Two qubits with Heisenberg exchange, and one mode with rotating-wave coupling

With Pauli matrices X, Y, Z and an untruncated oscillator a, in units of a's quantum,
H = 1.5(Z₁ + Z₂) − 0.5(X₁X₂ + Y₁Y₂ + Z₁Z₂) + a†a + [(X₂ − iY₂)a† + h.c.].
Bound the ground energy E from below, by sums of squares and by constraints on the ground state's moments.

Bounds are rounded outwards (lower ones down, upper ones up). Gaps and percentages come from the printed numbers.

H is real and commutes with Z₁Z₂(−1)^(a†a). A Ritz state with up to 2 quanta gives E ≤ −3.55137424, which is S ≈ 0.0514 below the uncoupled level at −3.500. Dropping the square A†A with A = X₂ − iY₂ + a leaves −2 + 1.5Z₁ − 0.5Z₂ − 0.5(X₁X₂ + Y₁Y₂ + Z₁Z₂), so E ≥ −3.7361, a gap of 3.6 S.

Any other squares A†A may be dropped too, if what remains acts on the qubits alone. Letting A combine a, a† and qubit operators of the same symmetry gives −3.6397, closing 52% of that gap. Further terms in A, the best pair first, with the runners-up in brackets:
Z₂a and Z₂a†: −3.55137425, 99.99999% closed (in their place, the pair with Z₁Z₂a would reach about −3.55137425 and that with Z₁a −3.57220514).

Pruned and rounded, such a certificate is H = R + Σ Qᵢⱼvᵢ†vⱼ, with Q positive semidefinite and given by its lower triangle:
v = (X₂, iY₂, a, a†, Z₂a, Z₂a†),
Q = [0.917; −0.89, 0.917; 0.475, −0.475, 0.453; 0.025, 0.025, 0, 0.047; −0.475, 0.475, −0.047, 0, 0.453; 0.025, 0.025, 0, 0.047, 0, 0.047].
Expanding reproduces H's terms with oscillators, here up to adjoints:
X₂a: 0.475 + 0.025 + 0.475 + 0.025 = 1
iY₂a: 0.475 + 0.025 + 0.475 + 0.025 = 1
a†a: 0.453 + 0.047 + 0.453 + 0.047 = 1
Z₂a†a: −2·0.047 + 2·0.047 = 0
What remains is R = −1.928 + 1.5Z₁ − 0.374Z₂ − 0.5(X₁X₂ + Y₁Y₂ + Z₁Z₂), whose lowest eigenvalue gives E ≥ −3.554. This short version closes 99% of the first gap.

Allowing every A that is linear in the oscillator is the same as minimizing ⟨H⟩ over moments of degree 2 with all ⟨A†A⟩ ≥ 0, and gives −3.55137425. An eigenstate also has ⟨[H, O]⟩ = 0.
A ground state has ⟨O†[H, O]⟩ ≥ 0 as well, since O cannot lower its energy. One case limits the fourth moment:
O = a²: ⟨2X₂a†²a − 2iY₂a†²a + 2a†²a²⟩ ≤ 0.

With O running over the products whose commutator fits the degree, and ⟨Oᵢ†[H, Oⱼ]⟩ a positive matrix, these constraints leave the bound at −3.55137425, a gap of 1.9e-7 S, both at degree 2 (27 moments, 50 ms) and at degree 4 (65 moments, 90 ms). The solver's residuals are bounded with the ground state's ‖aᵏψ‖ ≤ 2ᵏ, which follows from taking those powers for O. Maximizing ⟨H⟩ under all the constraints gives E ≤ −3.5513741 with no trial state.

With ⟨H⟩ held below the Ritz bound, the squares and commutators of degree 4, with the limits on fourth moments, enclose these moments of the equal mixture of ground states:
moment | optimum with squares of degree 2 (uncertified) | proved
⟨Z₁⟩ | −0.974 | [−0.9740, −0.9739]
⟨Z₂⟩ | −0.573 | [−0.5727, −0.5726]
⟨X₁X₂⟩ | 0.105 | [0.1054, 0.1055]
⟨Y₁Y₂⟩ | 0.105 | [0.1054, 0.1055]
⟨Z₁Z₂⟩ | 0.547 | [0.5465, 0.5466]
⟨X₂a⟩ | −0.407 | [−0.4066, −0.4064]
⟨iY₂a⟩ | −0.407 | [−0.4066, −0.4064]
⟨a²⟩ | within 1e-4 of 0 | [−0.0001, 0.0001]
⟨a†a⟩ | 0.773 | [0.7732, 0.7733]